Raising a lower bound with T1 and T2 operators, a few at a time: 4 electrons in 4 orbitals of diazirine with its N2–N3 bond stretched to 2.00 Å

Diazirine (CH₂N₂, SMILES C1N=N1, with its heavy atoms numbered from the left), with its N2–N3 bond stretched from 1.22 to 2.00 Å. Bond lengths in Å: C–N2, C–N3 1.35. We keep 4 electrons in 4 localized RHF/cc-pVDZ orbitals, and freeze the other 18. Filled in the mean field: 1 = σ(C–N2–N3), 2 = π(N2–N3). Empty: 3 = π*(N2–N3), 4 = σ*(N2–N3).

Let a_p and b_p remove an up and a down electron from orbital p, and E_pq = a_p†a_q + b_p†b_q. Then H = Σ h_pq E_pq + ½ Σ (pq|rs) (E_pq E_rs − δ_qr E_ps) is defined by these rounded integrals, with h_pq = h_qp and (pq|rs) = (qp|rs) = (rs|pq). Any others are set to zero. That can drop small repulsion integrals, apart from their mean field, which we add to h. With that and the rounding, this H is only a model of the active space. Energies are in millihartree.
h11 = −2135, h22 = −1656, h33 = −1655, h44 = −1669
(11|11) = 552, (11|22) = 438, (11|33) = 453, (11|44) = 509, (22|22) = 430, (22|33) = 458, (22|44) = 441, (33|33) = 502, (33|44) = 479, (44|44) = 542
(12|12) = 25, (13|13) = 15, (14|14) = 172, (23|23) = 202, (24|24) = 17, (34|34) = 22
(12|34) = 19, (13|24) = 16, (14|23) = 156

E₀ is the lowest energy of this finite-basis H for 4 electrons with total spin 0. ⟨H⟩ is linear in the moments γ_pq = ⟨E_pq⟩ and Γ(pq|rs) = ⟨E_pq E_rs⟩ − δ_qr γ_ps, the spin-free one- and two-electron reduced density matrices (RDMs). As H is real, we can take the state to be real, with γ_pq = γ_qp and Γ(pq|rs) = Γ(rs|pq) = Γ(qp|sr). Minimizing ⟨H⟩ over all values of the moments that meet a chosen set of necessary conditions is a semidefinite program, and gives a lower bound (the variational 2-RDM method, or bootstrap).

Our operators are the excitations E_pq, the triplet excitations M_pq = √6 b_p†a_q, the singlet pairs S_pq = b_q a_p + b_p a_q, the triplet pairs T_pq = √6 a_q a_p, the hole pairs S† and T†, and c_p = √2 a_p and c†. The square roots only clear fractions. Averaging a state over all directions of its spin leaves γ and Γ unchanged, so we always do so, for trial states too. Then γ and Γ determine the averages of our operators' products, through ⟨a_p†a_q⟩ = γ_pq/2, ⟨a_p†b_r†b_s a_q⟩ = [2Γ(pq|rs) + Γ(ps|rq)]/6 and ⟨a_p†a_r†a_s a_q⟩ = [Γ(pq|rs) − Γ(ps|rq)]/6, and the same with a and b exchanged.

The N-representability conditions that we impose are:
- Sum rules, two for the number of electrons and one for the total spin: Σ γ_pp = 4, Σ_r Γ(pq|rr) = 3γ_pq and Σ_r Γ(pr|rq) = 0.
- The square O†O has ⟨O†O⟩ ≥ 0 for every real combination O of the operators in a chosen basis, so that their moment matrix ⟨A†B⟩ is positive semidefinite. It has a block for each type of operator, and the constant 1 counts as type E. Complete blocks give the P (S, T), Q (S†, T†) and G (E, M) conditions.

For a cubic operator O, the three-body terms cancel in the anticommutator {O†, O} = O†O + OO†, which we take as its square. So ⟨{O†, O}⟩ ≥ 0 is one more condition on the same moments (Erdahl). Cubic operators in the basis get blocks of their own, with entries ⟨{A†, B}⟩. The blocks Ec and Ma hold the products E_pq c_r (spin 1/2) and M_pq a_r (spin 3/2), and if complete they give the T2 condition. Sc and Ta hold S_pq c_r (spin 1/2) and T_pq a_r (spin 3/2), and give T1. Not all are independent, as S_pq c_r + S_qr c_p + S_rp c_q = 0.

This H is small enough to diagonalize, so we do that first. To make a trial state, we take the main kets of the exact lowest state, and optimize and round their amplitudes. This trial state, which we don't normalize, gives an upper bound. In its kets, pq creates the singlet pair a_p†b_q† + a_q†b_p†, and pp creates a_p†b_p†.
ψ = 200|11 22⟩ − 117|11 33⟩ − 30|22 44⟩ + 25|33 44⟩ + 15|12 34⟩ − 5|11 44⟩ − 3|14 23⟩
Its energy is U ≈ −5078.070, and its correlation energy, counted from its first ket, is 180. The orbitals hold 1.93, 1.47, 0.53 and 0.07 electrons. By the gap we mean U minus the lower bound, and by a gain or loss a rise or fall of the lower bound. We also use E₀ to judge our progress and decide when to stop.

We start with every linear and quadratic operator in the basis. The bound is then −5083.95.

At each step we look for single operators or small groups that would rule out the current minimizer, and shortlist them, mainly by cheap estimates that use ψ. We try each candidate by solving again, and keep the one that raises the bound most per operator. Those that we show or work through are picked afterwards: the winner, and a sample that favours large gains and violations. Choices are made before rounding, and ties or very near ties are broken arbitrarily. Gains, losses and computed bounds follow from the rounded gaps, so a very small gain or loss shows as zero. Moments, matrix entries, weights and other diagnostics are each rounded from unrounded values, so they can disagree in the last digits, or show as zero when small. Numbers are computed in floating point unless they are called proved. Proved bounds are rounded outwards, and the windows between them come from the printed numbers, as do percentages. By the minimizer we mean the optimal moments, taken near their analytic centre if they aren't unique.

The dual solution is a certificate: it writes ⟨H⟩ as the bound plus nonnegative terms, such as weighted squares. A term's slack is its value in ψ, so the slacks add up to the gap and show where the bound, or ψ, falls short. In a tight certificate, an operator's square can therefore have a large weight only if the operator nearly annihilates ψ. A certificate's split into squares isn't unique, so squares that we quote in different places can come from different splits. If a square averages to −v at the minimizer, forcing it up to zero should raise the bound by about kv²/2, where k is its stiffness. A new operator often gains more than that, since it allows other squares too. One extra solve gives the stiffness of every square: 1/k = gᵀ(∇²Φ)⁻¹g, where g is the gradient of that average with respect to the independent moments, and Φ = −μ Σ log det is the interior-point solver's barrier, summed over the blocks and scalar inequalities, at the central path's point with μ = gap/200.

Step 1. The gap is 5.88. We try 22 candidates, and show 8.
Slack in each block or other part of the certificate, leaving out any that rounds to zero: E 2.6, M 0.8, S 1.5, S† 0.4, T 0.3, T† 0.3.
Terms with most slack, taking at most one from each block: the square of E14 + 0.51 E23 + 0.44 E32 + 0.2 E41 with weight 262 has 1.4; the square of S34 + 0.19 S12 with weight 45 has 0.6.
(a) The minimizer has Γ(11|22) = 2.98 (2.86 in ψ). For A = E13c2,
⟨{A†, A}⟩ = 2γ11 − Γ(11|22) + 2Γ(13|31) + Γ(22|33) = −0.026
So O = A has ⟨{O†, O}⟩ = −0.026, against 0.012 in ψ.
Adding E13c2 would give the enlarged matrix the lowest eigenvalue −0.026, whose eigenvector's square has stiffness 4200, which suggests a gain of 1.4. It gains 1.01.
(b) The minimizer has γ33 = 0.45 (0.53 in ψ) and Γ(11|22) = 2.98 (2.86 in ψ). For A = M33a4 and B = M12a3,
⟨{A†, A}⟩ = 3γ33 − 3Γ(33|33) − Γ(33|44) − 2Γ(34|43) = −0.019
⟨{A†, B}⟩ = Γ(12|43) + 2Γ(13|42) = −0.036, ⟨{B†, B}⟩ = 3γ11 − 2Γ(11|22) − 2Γ(11|33) − Γ(12|21) − Γ(13|31) + Γ(22|33) − Γ(23|32) = 0.00
So O = A + 0.7B has ⟨{O†, O}⟩ = −0.069, against 0.0010 in ψ.
Adding M12a3 and M33a4 would give eigenvalue −0.045 and stiffness 2300, so we expect 2.3. They gain 1.57, and separately they gain 0.00 and 0.54.
(c) The minimizer has Γ(11|33) = 0.85 (0.99 in ψ) and γ22 = 1.54 (1.47 in ψ). For A = S13c2,
⟨{A†, A}⟩ = 4 − 2γ11 − 2γ22 − 2γ33 + Γ(11|22) + 2Γ(11|33) + 2Γ(13|31) + Γ(22|33) = −0.028
So O = A has ⟨{O†, O}⟩ = −0.028, against 0.010 in ψ.
Adding S13c2 would give eigenvalue −0.028 and stiffness 3700, so we expect 1.5. It gains 0.93.
Gains from other candidates: M21a2 and M42a3 → 1.22; M21a4 → 0.01; S11c4, S22c4 and S23c1 → 1.56; S22c3 → 0.01; S24c1 → 0.03.
We keep E13c2, which takes two electrons from π(N2–N3) and π*(N2–N3) and puts one into σ(C–N2–N3).

Step 2. The gap is 4.87. We try 23 candidates, and show 9.
The minimizer has Γ(22|22) = 1.49 (1.45 in ψ) and Γ(11|22) = 2.90 (2.86 in ψ). For A = M21a2,
⟨{A†, A}⟩ = 3γ22 − Γ(11|22) − 2Γ(12|21) − 3Γ(22|22) = −0.008
So O = A has ⟨{O†, O}⟩ = −0.0080, against 0.0019 in ψ.
Adding M21a2 would give eigenvalue −0.0084 and stiffness 630, so we expect 0.02. It gains 0.02.
Other candidates:
add | lowest eigenvector of the enlarged matrix | eigenvalue −v | eigenvector's square in ψ | k | kv²/2 | gain
E12c3 | E13c2 + 0.3 E12c3 | −0.0067 | 0.0015 | 15000 | 0.34 | 0.27
E43c3 | E13c2 − 0.06 E43c3 | −0.0020 | 0.0062 | 21000 | 0.04 | 0.08
M12a3, M21a3, M22a4, M33a4 | 0.7 M22a4 − 0.6 M33a4 − 0.3 M12a3 + 0.2 M21a3 | −0.059 | 0.013 | 690 | 1.2 | 1.81
M21a3, M22a4 | M22a4 + 0.2 M21a3 | −0.028 | 0.020 | 1300 | 0.51 | 0.38
M21a3, M22a4, M33a4 | 0.7 M22a4 − 0.7 M33a4 + 0.2 M21a3 | −0.050 | 0.018 | 570 | 0.71 | 0.63
S11c4, S12c3, S22c4, S23c1 | 0.7 S23c1 − 0.5 S12c3 − 0.4 S11c4 − 0.2 S22c4 | −0.060 | 0.016 | 680 | 1.2 | 1.81
S11c4, S22c4, S23c1 | 0.9 S23c1 − 0.4 S11c4 − 0.1 S22c4 | −0.044 | 0.0073 | 1200 | 1.2 | 1.12
S22c4, S23c1 | S23c1 − 0.2 S22c4 | −0.034 | 0.013 | 1200 | 0.69 | 0.51
We keep M12a3, M21a3, M22a4 and M33a4. To see why M22a4 and M21a3 go together, note that M22a4|12 34⟩ = M21a3|11 33⟩ and M22a4|14 23⟩ = −M21a3|11 33⟩. In ψ, |12 34⟩, |14 23⟩ and |11 33⟩ have amplitudes 15, −3 and −117, so they cancel in M22a4 + 0.15 M21a3. Its square averages to 0.019 in ψ, against 0.069 for M22a4 alone. The new certificate has M21a3 in the square of M22a4 + 0.47 M33a4 − 0.2 M12a3 + 0.18 M21a3, with weight 59, and its cross terms with M21a3 supply 31 of the coefficient 38 of Γ(12|34) in ⟨H⟩.

Step 3. The gap is 3.06. We try 22 candidates, and show 11.
Terms with most slack: the square of M22a4 + 0.61 M33a4 + 0.18 M21a3 + 0.05 M12a3 with weight 56 has 0.9; the square of E14 + 0.46 E23 + 0.39 E32 + 0.19 E41 with weight 296 has 0.6.
(a) The minimizer has Γ(12|21) = −1.410 (−1.401 in ψ; coefficient 25 in ⟨H⟩, counting every term with this moment) and γ22 = 1.480 (1.471 in ψ). For A = S12c4, B = S11c3 and C = S44c3,
⟨{A†, A}⟩ = 4 − 2γ11 − 2γ22 − 2γ44 + 2Γ(11|22) + Γ(11|44) + 2Γ(12|21) + Γ(22|44) = 0.067
⟨{A†, B}⟩ = 2Γ(12|34) = −0.37, ⟨{B†, B}⟩ = 8 − 8γ11 − 4γ33 + 4Γ(11|11) + 4Γ(11|33) = 2.05
⟨{A†, C}⟩ = −2Γ(13|24) − 2Γ(14|23) = 0.57, ⟨{B†, C}⟩ = 4Γ(14|14) = −1.29, ⟨{C†, C}⟩ = 8 − 4γ33 − 8γ44 + 4Γ(33|44) + 4Γ(44|44) = 5.80
So O = A + 0.1B − 0.07C has ⟨{O†, O}⟩ = −0.020, against 0.0014 in ψ.
Adding S11c3, S12c4 and S44c3 would give eigenvalue −0.024 and stiffness 7200, so we expect 2.1. They gain 0.95, though none of them helps alone.
(b) The minimizer has Γ(24|42) = −0.059 (−0.047 in ψ; coefficient 17 in ⟨H⟩) and γ22 = 1.480 (1.471 in ψ). For A = S24c3 and B = S23c4,
⟨{A†, A}⟩ = 4 − 2γ22 − 2γ33 − 2γ44 + Γ(22|33) + 2Γ(22|44) + 2Γ(24|42) + Γ(33|44) = −0.014
⟨{A†, B}⟩ = −2 + γ22 + γ33 + γ44 − Γ(22|33) − Γ(22|44) − Γ(23|32) − Γ(24|42) + Γ(34|43) = 0.023, ⟨{B†, B}⟩ = 4 − 2γ22 − 2γ33 − 2γ44 + 2Γ(22|33) + Γ(22|44) + 2Γ(23|32) + Γ(33|44) = 0.03
So O = A − 0.4B has ⟨{O†, O}⟩ = −0.028, against 0.0009 in ψ.
Adding S23c4 and S24c3 would give eigenvalue −0.024 and stiffness 310, so we expect 0.09. They gain 0.02, and separately they gain 0.00 and 0.02.
(c) The minimizer has Γ(44|44) = 0.065 (0.055 in ψ) and Γ(14|23) = −0.21 (−0.17 in ψ; coefficient 312 in ⟨H⟩). For A = M42a4, B = M41a3 and C = M13a4,
⟨{A†, A}⟩ = 3γ44 − Γ(22|44) − 2Γ(24|42) − 3Γ(44|44) = 0.077
⟨{A†, B}⟩ = Γ(12|34) − Γ(14|32) = −0.322, ⟨{B†, B}⟩ = 3γ44 + Γ(11|33) − 2Γ(11|44) − Γ(13|31) − Γ(14|41) − 2Γ(33|44) − Γ(34|43) = 1.54
⟨{A†, C}⟩ = −Γ(13|24) − 2Γ(14|23) = 0.498, ⟨{B†, C}⟩ = 3Γ(14|14) = −0.97, ⟨{C†, C}⟩ = 3γ11 − 2Γ(11|33) − 2Γ(11|44) − Γ(13|31) − Γ(14|41) + Γ(33|44) − Γ(34|43) = 4.34
So O = A + 0.2B − 0.08C has ⟨{O†, O}⟩ = −0.011, against 0.0075 in ψ.
Adding M13a4, M41a3 and M42a4 would give eigenvalue −0.014 and stiffness 4900, so we expect 0.48. They gain 0.22, though none of them helps alone.
Gains from other candidates: E12c2 and E42c3 → 0.02; M12a4 and M22a3 → 0.03; M13a4, M32a3 and M41a3 → 0.23; M31a2 → 0.11; S23c4 and S33c1 → 0.02; S23c4 and S34c2 → 0.02; S24c1 → 0.01; S24c3 → 0.02.
We keep S11c3, S12c4 and S44c3. Note that (S12c4)†|12 34⟩ = (S44c3)†|11 22⟩ and (S12c4)†|14 23⟩ = −0.5 (S44c3)†|11 22⟩. In ψ, |12 34⟩, |14 23⟩ and |11 22⟩ have amplitudes 15, −3 and 200, so they cancel in the adjoint of S12c4 − 0.083 S44c3. Its square averages to 0.030 in ψ, against 0.077 for S12c4 alone. The new certificate has S44c3 in the square of S12c4 + 0.14 S11c3 − 0.07 S44c3, with weight 53, and its cross terms with S44c3 supply 14 of the coefficient 32 of Γ(13|24) in ⟨H⟩.

Step 4. The gap is 2.114. We try 17 candidates.
Terms with most slack: the square of S34 + 0.19 S12 with weight 48 has 0.6; the square of E14 + 0.49 E23 + 0.4 E32 + 0.19 E41 with weight 280 has 0.6.
As a check, we then solve for each operator not yet in block Ma, with these gains: M11a2 → 0.000; M11a3 → 0.000; M11a4 → 0.000; M12a4 → 0.000; M13a4 → 0.000; M21a2 → 0.000; M21a4 → 0.219; M22a3 → 0.000; M23a4 → 0.000; M31a2 → 0.040; M31a3 → 0.000; M31a4 → 0.000; M32a3 → 0.000; M32a4 → 0.000; M41a2 → 0.000; M41a3 → 0.000; M41a4 → 0.000; M42a3 → 0.088; M42a4 → 0.000; M43a4 → 0.000.
And for each not yet in block Sc: S11c2 → 0.000; S11c4 → 0.000; S12c3 → 0.000; S13c2 → 0.000; S13c4 → 0.000; S14c2 → 0.188; S14c3 → 0.000; S22c1 → 0.000; S22c3 → 0.347; S22c4 → 0.000; S23c1 → 0.000; S23c4 → 0.000; S24c1 → 0.188; S24c3 → 0.000; S33c1 → 0.000; S33c2 → 0.000; S33c4 → 0.000; S34c1 → 0.000; S34c2 → 0.000; S44c1 → 0.088; S44c2 → 0.000.
The best of these is also the best of our candidates. We keep S22c3, which takes three electrons from π(N2–N3) and π*(N2–N3). Note that (S22c3)†|11 44⟩ = (S44c3)†|11 22⟩. These kets have amplitudes −5 and 200 in ψ, so they cancel in the adjoint of S22c3 + 0.025 S44c3. Its square averages to 0.000055 in ψ, against 0.0035 for S22c3 alone. The new certificate has S22c3 in the square of S22c3 + 0.03 S12c4 + 0.021 S44c3 + …, with weight 13.

Step 5. The gap is 1.767. We try 9 candidates, and show 7.
The minimizer has γ22 = 1.496 (1.471 in ψ). For A = S22c3, B = S12c4, C = S24c1 and D = S11c3,
⟨{A†, A}⟩ = 8 − 8γ22 − 4γ33 + 4Γ(22|22) + 4Γ(22|33) = 0.00367
⟨{A†, B}⟩ = 2Γ(12|43) = −0.01550, ⟨{B†, B}⟩ = 4 − 2γ11 − 2γ22 − 2γ44 + 2Γ(11|22) + Γ(11|44) + 2Γ(12|21) + Γ(22|44) = 0.0862
⟨{A†, C}⟩ = 2Γ(13|42) = 0.00433, ⟨{B†, C}⟩ = −2 + γ11 + γ22 + γ44 − Γ(11|22) − Γ(12|21) + Γ(14|41) − Γ(22|44) − Γ(24|42) = −0.0175, ⟨{C†, C}⟩ = 4 − 2γ11 − 2γ22 − 2γ44 + Γ(11|22) + Γ(11|44) + 2Γ(22|44) + 2Γ(24|42) = 0.0102
⟨{A†, D}⟩ = 4Γ(12|12) = 0.0445, ⟨{B†, D}⟩ = 2Γ(12|34) = −0.364, ⟨{C†, D}⟩ = −2Γ(12|34) − 2Γ(14|32) = 0.088, ⟨{D†, D}⟩ = 8 − 8γ11 − 4γ33 + 4Γ(11|11) + 4Γ(11|33) = 2.04
So O = A + 0.33B − 0.3C + 0.05D has ⟨{O†, O}⟩ = −0.00049, against 0.00036 in ψ.
Adding S24c1 would give eigenvalue −0.00062 and stiffness 51000, so we expect 0.010. It gains 0.021.
Other candidates:
add | eigenvector | −v | in ψ | k | kv²/2 | gain
E42c2, E43c3 | 0.9 E13c2 − 0.4 E43c3 − 0.2 E42c2 | −0.00094 | 0.0024 | 3200 | 0.001 | 0.003
M11a4, M31a2 | 0.7 M33a4 − 0.6 M11a4 + 0.3 M21a3 + 0.2 M12a3 + … | −0.0054 | 0.0013 | 1600 | 0.023 | 0.064
M31a2 | 0.9 M33a4 + 0.4 M12a3 + 0.2 M22a4 − 0.1 M31a2 + … | −0.0029 | 0.00066 | 7500 | 0.032 | 0.064
S13c2, S22c4, S33c4 | S13c2 − 0.3 S22c4 − 0.1 S33c4 | −0.0037 | 0.00088 | 2200 | 0.015 | 0.013
S13c2, S23c1, S33c4 | 0.9 S13c2 − 0.5 S23c1 − 0.025 S33c4 | −0.0010 | 0.0029 | 48000 | 0.024 | 0.033
S14c2 | 0.8 S12c4 + 0.6 S22c3 + 0.2 S14c2 + 0.08 S11c3 + … | −0.00042 | 0.000030 | 130000 | 0.011 | 0.021
We keep M31a2, which takes two electrons from σ(C–N2–N3) and π(N2–N3) and puts one into π*(N2–N3).

Step 6. The gap is 1.703. We try 13 candidates, and show 6.
Gains from some candidates: E14c2, E22c3, E23c2, E41c2 and E43c4 → 0.066; M13a4, M32a3, M41a3 and M42a4 → 0.006; M21a2, M23a4, M41a4 and M42a3 → 0.008; M21a2, M32a4 and M42a3 → 0.002; S22c1, S23c4, S24c3 and S44c1 → 0.008; S24c1 → 0.007.
A larger group can help where its members can't. So when progress is slow, we may also add many of a block's operators at once, and repeatedly drop those that the certificate needs least. Of the groups along the way that are small enough for one step (never over 14) and keep over 15% of the gain that the pruning starts with, we take the one that gains most per operator. Blocks that are hardly violated or lack fewer than four operators are left out. A dash means that the operators added gain too little to be worth pruning, or that pruning left no such group.
block | lowest eigenvalue if complete | missing operators | gain from all | group left by pruning | its gain | per operator
Ec | −0.011 | 63 | 1.138 | E11c1, E14c4, E21c2, E23c4, E24c3, E31c3, E32c4, E41c4 | 0.389 | 0.049
Ma | −0.0023 | 19 | 0.035 | M13a4, M21a2, M23a4, M31a4, M32a3, M41a3, M41a4, M42a3, M42a4 | 0.035 | 0.0039
Sc | −0.0023 | 20 | 0.035 | S11c2, S22c1, S24c3, S34c1, S34c2, S44c1, S44c2 | 0.033 | 0.0047
We keep E11c1, E14c4, E21c2, E23c4, E24c3, E31c3, E32c4 and E41c4.

Step 7. The gap is 1.314. We try 23 candidates, and show 8.
The minimizer has γ22 = 1.490 (1.471 in ψ). For A = S12c4, B = S24c1, C = S11c3 and D = S44c3,
⟨{A†, A}⟩ = 4 − 2γ11 − 2γ22 − 2γ44 + 2Γ(11|22) + Γ(11|44) + 2Γ(12|21) + Γ(22|44) = 0.08635
⟨{A†, B}⟩ = −2 + γ11 + γ22 + γ44 − Γ(11|22) − Γ(12|21) + Γ(14|41) − Γ(22|44) − Γ(24|42) = −0.02897, ⟨{B†, B}⟩ = 4 − 2γ11 − 2γ22 − 2γ44 + Γ(11|22) + Γ(11|44) + 2Γ(22|44) + 2Γ(24|42) = 0.0150
⟨{A†, C}⟩ = 2Γ(12|34) = −0.3705, ⟨{B†, C}⟩ = −2Γ(12|34) − 2Γ(14|32) = 0.1195, ⟨{C†, C}⟩ = 8 − 8γ11 − 4γ33 + 4Γ(11|11) + 4Γ(11|33) = 2.072
⟨{A†, D}⟩ = −2Γ(13|24) − 2Γ(14|23) = 0.5418, ⟨{B†, D}⟩ = 2Γ(13|24) = −0.153, ⟨{C†, D}⟩ = 4Γ(14|14) = −1.268, ⟨{D†, D}⟩ = 8 − 4γ33 − 8γ44 + 4Γ(33|44) + 4Γ(44|44) = 5.73
So O = A + 0.3B + 0.12C − 0.06D has ⟨{O†, O}⟩ = −0.00078, against 0.00022 in ψ.
Adding S24c1 would give eigenvalue −0.0013 and stiffness 11000, so we expect 0.009. It gains 0.012.
Other candidates:
add | eigenvector | −v | in ψ | k | kv²/2 | gain
E22c1 | 0.6 E31c3 + 0.5 E11c1 + 0.4 E41c4 − 0.06 E22c1 + … | −0.00017 | 0.0017 | 270000 | 0.004 | 0.010
E34c2 | 0.5 E31c3 + 0.5 E11c1 + 0.4 E21c2 + 0.1 E34c2 + … | −0.00048 | 0.0011 | 160000 | 0.018 | 0.035
E42c3 | 0.5 E31c3 + 0.5 E11c1 + 0.4 E21c2 − 0.2 E42c3 + … | −0.00040 | 0.0013 | 330000 | 0.026 | 0.053
E44c1 | 0.5 E31c3 + 0.4 E11c1 + 0.4 E32c4 − 0.2 E44c1 + … | −0.00071 | 0.0024 | 120000 | 0.030 | 0.083
M13a4, M41a3, M42a4 | M42a4 + 0.2 M41a3 − 0.07 M13a4 | −0.0047 | 0.00057 | 2600 | 0.029 | 0.016
M21a2, M23a4, M42a3 | M21a2 − 0.3 M42a3 − 0.03 M23a4 | −0.0028 | 0.0012 | 2000 | 0.008 | 0.007
S14c2 | 0.6 S14c2 − 0.6 S12c4 + 0.4 S22c3 − 0.2 S11c3 + … | −0.0027 | 0.0016 | 3100 | 0.011 | 0.012
We keep E44c1, which takes two electrons from σ(C–N2–N3) and σ*(N2–N3) and puts one into σ*(N2–N3). The new certificate has E44c1 in the square of E31c3 + 0.91 E11c1 + 0.77 E21c2 − 0.21 E44c1 + …, with weight 64.

Step 8. The gap is 1.231. We try 22 candidates, and show 8.
Slack by part: E 0.22, S 0.43, S† 0.05, Ec 0.39, Ma 0.12, Sc 0.02.
Terms with most slack: the square of E31c3 + 0.91 E11c1 + 0.77 E21c2 + 0.74 E41c4 + … with weight 64 has 0.39; the square of S34 + 0.19 S12 with weight 23 has 0.30.
(a) The minimizer has Γ(13|31) = −0.496 (−0.501 in ψ; coefficient 15 in ⟨H⟩) and Γ(14|23) = −0.188 (−0.168 in ψ; coefficient 312 in ⟨H⟩). For A = M11a3, B = M12a4 and C = M41a2,
⟨{A†, A}⟩ = 3γ11 − 3Γ(11|11) − Γ(11|33) − 2Γ(13|31) = 0.0781
⟨{A†, B}⟩ = Γ(12|34) − Γ(14|32) = −0.310, ⟨{B†, B}⟩ = 3γ11 − 2Γ(11|22) − 2Γ(11|44) − Γ(12|21) − Γ(14|41) + Γ(22|44) − Γ(24|42) = 1.58
⟨{A†, C}⟩ = −Γ(13|24) − 2Γ(14|23) = 0.459, ⟨{B†, C}⟩ = 3Γ(14|14) = −0.95, ⟨{C†, C}⟩ = 3γ44 + Γ(11|22) − 2Γ(11|44) − Γ(12|21) − Γ(14|41) − 2Γ(22|44) − Γ(24|42) = 4.27
So O = A + 0.15B − 0.07C has ⟨{O†, O}⟩ = −0.0027, against 0.00021 in ψ.
Adding M11a3, M12a4 and M41a2 would give eigenvalue −0.0027 and stiffness 26000, so we expect 0.095. They gain 0.068, though none of them helps alone.
(b) The minimizer has γ22 = 1.484 (1.471 in ψ) and γ44 = 0.079 (0.075 in ψ). For A = S12c4, B = S14c2, C = S11c3 and D = S44c3,
⟨{A†, A}⟩ = 4 − 2γ11 − 2γ22 − 2γ44 + 2Γ(11|22) + Γ(11|44) + 2Γ(12|21) + Γ(22|44) = 0.0873
⟨{A†, B}⟩ = −2 + γ11 + γ22 + γ44 − Γ(11|22) − Γ(11|44) − Γ(12|21) − Γ(14|41) + Γ(24|42) = −0.0537, ⟨{B†, B}⟩ = 4 − 2γ11 − 2γ22 − 2γ44 + Γ(11|22) + 2Γ(11|44) + 2Γ(14|41) + Γ(22|44) = 0.0397
⟨{A†, C}⟩ = 2Γ(12|34) = −0.376, ⟨{B†, C}⟩ = 2Γ(14|32) = 0.245, ⟨{C†, C}⟩ = 8 − 8γ11 − 4γ33 + 4Γ(11|11) + 4Γ(11|33) = 2.10
⟨{A†, D}⟩ = −2Γ(13|24) − 2Γ(14|23) = 0.542, ⟨{B†, D}⟩ = 2Γ(14|23) = −0.375, ⟨{C†, D}⟩ = 4Γ(14|14) = −1.27, ⟨{D†, D}⟩ = 8 − 4γ33 − 8γ44 + 4Γ(33|44) + 4Γ(44|44) = 5.70
So O = A − 0.9B + 0.2C − 0.1D has ⟨{O†, O}⟩ = −0.0066, against less than 0.00001 in ψ.
Adding S14c2 would give eigenvalue −0.0044 and stiffness 12000, so we expect 0.12. It gains 0.078.
Gains from other candidates: E33c1 → 0.007; E34c2 → 0.031; M13a4, M41a3 and M42a4 → 0.074; M23a4, M31a3 and M32a4 → 0.003; S11c2, S34c1 and S44c2 → 0.026; S24c1 → 0.078.
We keep S14c2, which takes three electrons from σ(C–N2–N3), π(N2–N3) and σ*(N2–N3). Note that S14c2|12 34⟩ = −0.5 S11c3|11 33⟩ and S14c2|14 23⟩ = S11c3|11 33⟩. In ψ, |12 34⟩, |14 23⟩ and |11 33⟩ have amplitudes 15, −3 and −117, so they cancel in S14c2 − 0.09 S11c3. Its square averages to 0.0086 in ψ, against 0.031 for S14c2 alone. The new certificate has S14c2 in the square of S14c2 − 0.8 S12c4 − 0.2 S11c3 + 0.19 S22c3 + …, with weight 15, and its cross terms with S14c2 supply 23 of the coefficient 25 of Γ(12|21) in ⟨H⟩.

Step 9. The gap is 1.153. We try 21 candidates, and show 4.
Gains from some candidates: E12c4, E14c2, E22c3, E23c2 and E41c2 → 0.196; E14c2, E22c3, E23c2 and E41c2 → 0.039; M21a2 → 0.022; S23c4 and S34c2 → 0.028.
We again try pruning whole blocks.
block | lowest eigenvalue if complete | missing operators | gain from all | group left by pruning | its gain | per operator
Ec | −0.010 | 54 | 0.588 | E11c2, E12c1, E13c4, E14c3, E22c2, E23c3, E32c3, E41c3 | 0.369 | 0.046
Ma | −0.011 | 19 | 0.069 | – | – | –
Sc | −0.011 | 19 | 0.069 | – | – | –
We keep E11c2, E12c1, E13c4, E14c3, E22c2, E23c3, E32c3 and E41c3.

Step 10. The gap is 0.784. We try 39 candidates, and show 6.
Slack by part: E 0.21, S 0.09, S† 0.02, Ec 0.44, Ma 0.02.
Terms with most slack: the square of E31c3 + 0.94 E11c1 + 0.85 E41c4 + 0.82 E21c2 + … with weight 72 has 0.26; the square of E14 + 0.38 E23 + 0.33 E32 + 0.18 E41 with weight 194 has 0.21.
Gains from some candidates: E12c2 → 0.019; E13c3 → 0.021; E22c1 → 0.016; S23c4 and S44c1 → 0.005; S33c2 and S34c1 → 0.031; S33c2 and S44c2 → 0.031.
We again try pruning whole blocks.
block | lowest eigenvalue if complete | missing operators | gain from all | group left by pruning | its gain | per operator
Ec | −0.0036 | 46 | 0.219 | E22c1, E34c2 | 0.082 | 0.041
Ma | −0.0047 | 19 | 0.049 | – | – | –
Sc | −0.0062 | 19 | 0.049 | – | – | –
We keep E22c1 and E34c2.

Step 11. The gap is 0.702. We try 36 candidates, and show 4.
Gains from some candidates: E12c2, E13c3 and E42c3 → 0.054; E33c1 → 0.013; E33c2 and E43c1 → 0.023; M31a4 and M41a3 → 0.011.
We again try pruning whole blocks.
block | lowest eigenvalue if complete | missing operators | gain from all | group left by pruning | its gain | per operator
Ec | −0.0032 | 44 | 0.137 | E12c2, E13c3, E42c3, E42c4 | 0.078 | 0.020
Ma | −0.0040 | 19 | 0.017 | – | – | –
Sc | −0.0053 | 19 | 0.017 | – | – | –
We keep E12c2, E13c3, E42c3 and E42c4.

Step 12. The gap is 0.624. We try 27 candidates, and show 4.
Gains from some candidates: E24c4, E33c2 and E44c2 → 0.022; E43c2 → 0.016; E44c2 → 0.015; S33c1 and S44c1 → 0.013.
We again try pruning whole blocks.
block | lowest eigenvalue if complete | missing operators | gain from all | group left by pruning | its gain | per operator
Ec | −0.0022 | 40 | 0.059 | E43c1, E43c2 | 0.021 | 0.011
Ma | −0.0034 | 19 | 0.017 | – | – | –
Sc | −0.0046 | 19 | 0.017 | – | – | –
We keep E43c2, which takes two electrons from π(N2–N3) and π*(N2–N3) and puts one into σ*(N2–N3).

At step 5 we also tried adding many operators at once and pruning them, but got no better small group. With 35 operators added, the bound is −5078.678 and the gap is 0.608. We stop here, after trying two more steps and undoing them, because they gain little per operator. The first one's best candidate, E33c1, would gain only 0.007. Adding many operators at once and pruning them gives no better small group.

To judge what completing one block would gain, we can add up kv²/2 over the negative eigenvectors that it would have at the last minimizer:
block | lowest eigenvalue | Σ kv²/2 | gain
Ec | −0.00065 | 0.008 | 0.043
Ma | −0.00054 | 0.001 | 0.002
Sc | −0.00071 | 0.001 | 0.002
Ta | 0 | 0 | 0.000
Completing every cubic block would leave a gap of 0.565.

Call an orbital full if it holds over 1.5 electrons in ψ, empty if under 0.5, and otherwise half-full. This is what the bound loses when a whole class of operators is taken out of the basis, leaving aside the constant and any linear operators:
block | takes electrons from | puts them into | operators | loss
Ec | full, full | full | 1 | 0.831
Ec | full, half-full | full | 2 | 0.416
Ec | half-full, half-full | full | 3 | 0.056
Ec | empty, half-full | full | 2 | 0.416
Ec | empty, empty | full | 1 | 0.870
Ec | full, half-full | half-full | 3 | 0.870
Ec | half-full, half-full | half-full | 3 | 0.416
Ec | empty, half-full | half-full | 4 | 0.868
Ec | full, half-full | empty | 1 | 0.182
Ec | empty, full | empty | 2 | 0.870
Ec | half-full, half-full | empty | 2 | 0.045
Ec | empty, half-full | empty | 1 | 0.035
Ma | half-full, half-full | full | 1 | 0.068
Ma | full, half-full | half-full | 2 | 0.044
Ma | empty, half-full | half-full | 2 | 0.055
Sc | full, full, half-full | – | 1 | 0.000
Sc | empty, full, half-full | – | 2 | 0.000
Sc | half-full, half-full, half-full | – | 1 | 0.001
Sc | empty, empty, half-full | – | 1 | 0.001

The sum-of-squares certificate for the conditions that we chose, rounded to rational numbers and verified in exact arithmetic, proves E₀ ≥ −5078.679. These are some of its main squares:
weight | operator | slack
191 | E14 + 0.36 E23 + 0.32 E32 + 0.18 E41 | 0.19
1.4 | S22† + 0.96 S11† + 0.59 S33† + 0.17 S44† | 0.01
85 | E31c3 + 0.98 E11c1 + 0.95 E21c2 + 0.82 E41c4 + … | 0.18
52 | E32c3 + 0.71 E12c1 + 0.66 E23c3 + 0.56 E22c2 + … | 0.22
23 | M12a3 + 0.81 M33a4 + 0.15 M21a3 − 0.1 M31a2 + … | 0.0003
7.6 | E42c3 + 0.73 E44c1 − 0.5 E21c2 + 0.48 E43c2 + … | 0.01
Note that (E32c3)†|11 33⟩ = (E23c3)†|11 22⟩. These kets have amplitudes −117 and 200 in ψ, so they cancel in the adjoint of E32c3 + 0.58 E23c3. Its square averages to 0.22 in ψ, against 0.56 for E32c3 alone.

With the trial state, we have proved −5078.679 ≤ E₀ ≤ −5078.070, a window of 0.609, or 0.34% of ψ's correlation energy. Our earlier diagonalization gave E₀ ≈ −5078.096, so the lower bound is off by 0.583 and the upper by 0.026.